Moment hierarchy for the spin-1/2 Heisenberg model on the ruby lattice with centred squares, J = (1, 1, 1)

Spins 1/2 sit on the infinite ruby lattice with centred squares. Its 2D cell has nine sites (A1 to A6, B1 to B3), and A4(0,1) is A4 shifted by (0,1) cells. Each cell's 24 bonds form three symmetry classes:
class 1, J₁ = 1: A1–A3, A1–A5, A2–A4, A2–A6, A3–A5, A4–A6 (making triangles)
class 2, J₂ = 1: A1–A2, A1–A4(0,1), A2–A3(−1,0), A3–A6(0,1), A4–A5(−1,0), A5–A6 (making hexagons)
class 3, J₃ = 1: A1–B1, A1–B2, A2–B1, A2–B3(−1,0), A3–B2, A3–B3, A4–B2(0,−1), A4–B3(−1,0), A5–B1, A5–B3, A6–B1, A6–B2(0,−1) (spokes, making a connected net)
H = Σ J Sᵢ·Sⱼ counts each bond once, with ħ = 1. Bound the ground-state energy per site, e.

Bounds and proved ranges are rounded outwards (lower ends down, upper ends up), and a tiny safety margin can shift even round values. Gaps and percentages come from the printed numbers.

Let c₁, c₂, c₃ be the means of ⟨S·S⟩ over each class. Then e = (2/3)c₁ + (2/3)c₂ + (4/3)c₃. Adding angular momenta shows 3c₁ ≥ −3/4 on a triangle (A1, A3, A5) and c₂ + 2c₃ ≥ −3/4 on a triangle (A1, A2, B1). Multiplying by 2/9 and 2/3 and summing gives e ≥ −0.6667.

Any state bounds e from above. These repeat a unit along the given cell vectors, perhaps with commuting or disjoint gates on top, so that interval arithmetic can evaluate them on the infinite lattice.
optimized unit | repeated by | e ≤
nine unentangled spins | (1,0) (0,1) | −0.3333
nine spins with 24 commuting gates exp(−iθSᶻSᶻ), one a bond, in local axes | (1,0) (0,1) | −0.4575
one 16-site and one 11-site cluster | (1,0) (1,−3) | −0.4628
one 16-site and one 11-site cluster joined by five 4-site gates | (1,0) (1,−3) | −0.4892

The matrix ⟨P†Q⟩ over any list of operators is positive semidefinite in every state. A ground state averaged over symmetries keeps its energy, so entries can be equated under translations and 12 point operations, and many vanish or coincide by spin symmetries and time reversal. Optimizing over the remaining entries, or moments, is a semidefinite program, whose dual certificate is verified in interval arithmetic. Lists are centred on A1 and B1, with 1 included, and reach is the sum of an operator's sites' distances from the centre, in bonds. For example, with A1, A3, A2 as sites 0 to 2, the matrix's real part, summed over components, includes
P \ Q | S₀ | S₁ | S₂ | iS₀×S₁ | iS₀×S₂
S₀ | 3/4 | c₁ | c₂ | −c₁ | −c₂
S₁ | c₁ | 3/4 | ⟨S₁·S₂⟩ | c₁ | 0
S₂ | c₂ | ⟨S₁·S₂⟩ | 3/4 | 0 | c₂
iS₀×S₁ | −c₁ | c₁ | 0 | 3/8 − (1/2)c₁ | (1/2)⟨S₁·S₂⟩
iS₀×S₂ | −c₂ | 0 | c₂ | (1/2)⟨S₁·S₂⟩ | 3/8 − (1/2)c₂

rung | operators added (how many at each centre) | moments | e ≥ | relative gap to −0.4892 | uncertified c₁, c₂, c₃ | seconds
1 | Sᵢ to reach 1 (7+5) | 9 | −1.0001 | 104% | −0.38, −0.38, −0.37 | <0.1
2 | Sᵢ to reach 3 (36+31) | 59 | −1.0001 | 104% | −0.38, −0.38, −0.37 | <0.1
3 | Sᵢ·Sⱼ on bonds to reach 5 (62+52) | 274 | −0.6667 | 36% | −0.25, −0.34, −0.21 | 0.1
4 | Sᵢ×Sⱼ on bonds to reach 4 (36+28) | 493 | −0.5862 | 20% | −0.18, −0.23, −0.24 | 0.3
5 | rank-2 SᵢSⱼ on bonds to reach 4 (36+28) | 493 | −0.5862 | 20% | −0.18, −0.23, −0.23 | 0.5
6 | products of spins two steps apart to reach 2 (63+36) | 1139 | −0.5739 | 17% | −0.19, −0.23, −0.22 | 1
7 | three-spin products to reach 2 (60+24) | 1353 | −0.5579 | 14% | −0.19, −0.23, −0.21 | 2
8 | Sᵢ·Sⱼ on bonds to reach 7 (116+102); Sᵢ×Sⱼ on bonds to reach 7 (116+102); rank-2 SᵢSⱼ on bonds to reach 7 (116+102); products of spins two steps apart to reach 3 (111+96); three-spin products to reach 3 (140+88) | 4317 | −0.5465 | 12% | −0.19, −0.22, −0.21 | 52
Rank 2 is the symmetric traceless part of the tensor product, and pairs two steps apart get all three products. Three-spin products live on connected triples, as Sᵢ(Sⱼ·Sₖ) and Sᵢ·(Sⱼ×Sₖ). The levels of a six-arm star require 2c₁ + 2c₂ + 2c₃ ≥ −2, but rungs 1 and 2 have −2.26 and −2.26. Rung 3 has −1.60.

Starting from rung 7's −0.5579, each group of operators is either dropped or extended by one shell, and the extensions' gains were used to choose rung 8:
operators | e ≥ if dropped | next reach (how many) | moments | e ≥ if extended
Sᵢ | −0.5628 | 4 (60+53) | 1877 | −0.5575
Sᵢ·Sⱼ on bonds | −0.5606 | 6 (78+66) | 1493 | −0.5571
Sᵢ×Sⱼ on bonds | −0.5618 | 5 (62+52) | 1833 | −0.5555
rank-2 SᵢSⱼ on bonds | −0.5579 | 5 (62+52) | 1833 | −0.5579
products of spins two steps apart | −0.5641 | 3 (111+96) | 1799 | −0.5562
three-spin products | −0.5739 | 3 (140+88) | 1910 | −0.5516
Dropping three-spin products costs most, 0.016 or 23% of that rung's gap. Of the extensions that were run, that of three-spin products gains most, 0.0063 or 9.2% of that rung's gap. Adding Sᵢ·Sⱼ on bonds gained 0.3334 at first, but only 0.0027 of that is lost by dropping them now.

Rung 8 raises the −0.6667 worked out above to −0.5465, with a separate certificate that isn't printed. So −0.5465 ≤ e ≤ −0.4892, which is 0.1559 to 0.2132 below the unentangled state's −0.3333. Diagonalizing 18 sites with periods (1,0) (1,−2) gives an uncertified −0.5313. Minimizing and maximizing a mean under rung 7 and e ≤ −0.4892 bounds it too.
symmetry-averaged mean | rung 8, uncertified | best trial state | proved range
c₁ | −0.190 | −0.182 | −0.251 to −0.023
c₂ | −0.216 | −0.158 | −0.410 to −0.029
c₃ | −0.207 | −0.197 | −0.286 to −0.075
S·S on A1–B3 (2 steps) | 0.153 | not run | −0.199 to 0.248
S·S on A1–A6 (2 steps) | 0.183 | not run | ≥ −0.016
S·S on A1–B1(0,1) (3 steps) | −0.128 | not run | ≥ −0.389
S·S on A1–A6(1,0) (3 steps) | 0.013 | not run | not run
S·S on A1–B3(0,1) (4 steps) | 0.069 | not run | not run

At other values of J₃, rung 7 and a state with commuting gates, its repeating unit and angles chosen afresh for each row, give these bounds, beside the rung's uncertified means:
J₃ | e ≥ | e ≤ | relative gap | c₁ | c₂ | c₃ | S·S on A1–B3
0.25 | −0.4148 | −0.3474 | 19% | −0.20 | −0.40 | −0.06 | 0.08
0.5 | −0.4443 | −0.3620 | 23% | −0.20 | −0.35 | −0.12 | 0.14
0.75 | −0.4935 | −0.3989 | 24% | −0.20 | −0.28 | −0.17 | 0.17
1.25 | −0.6318 | −0.5195 | 22% | −0.18 | −0.19 | −0.23 | 0.13
1.5 | −0.7121 | −0.5834 | 22% | −0.16 | −0.17 | −0.25 | 0.10
2 | −0.8842 | −0.7152 | 24% | −0.13 | −0.13 | −0.27 | 0.07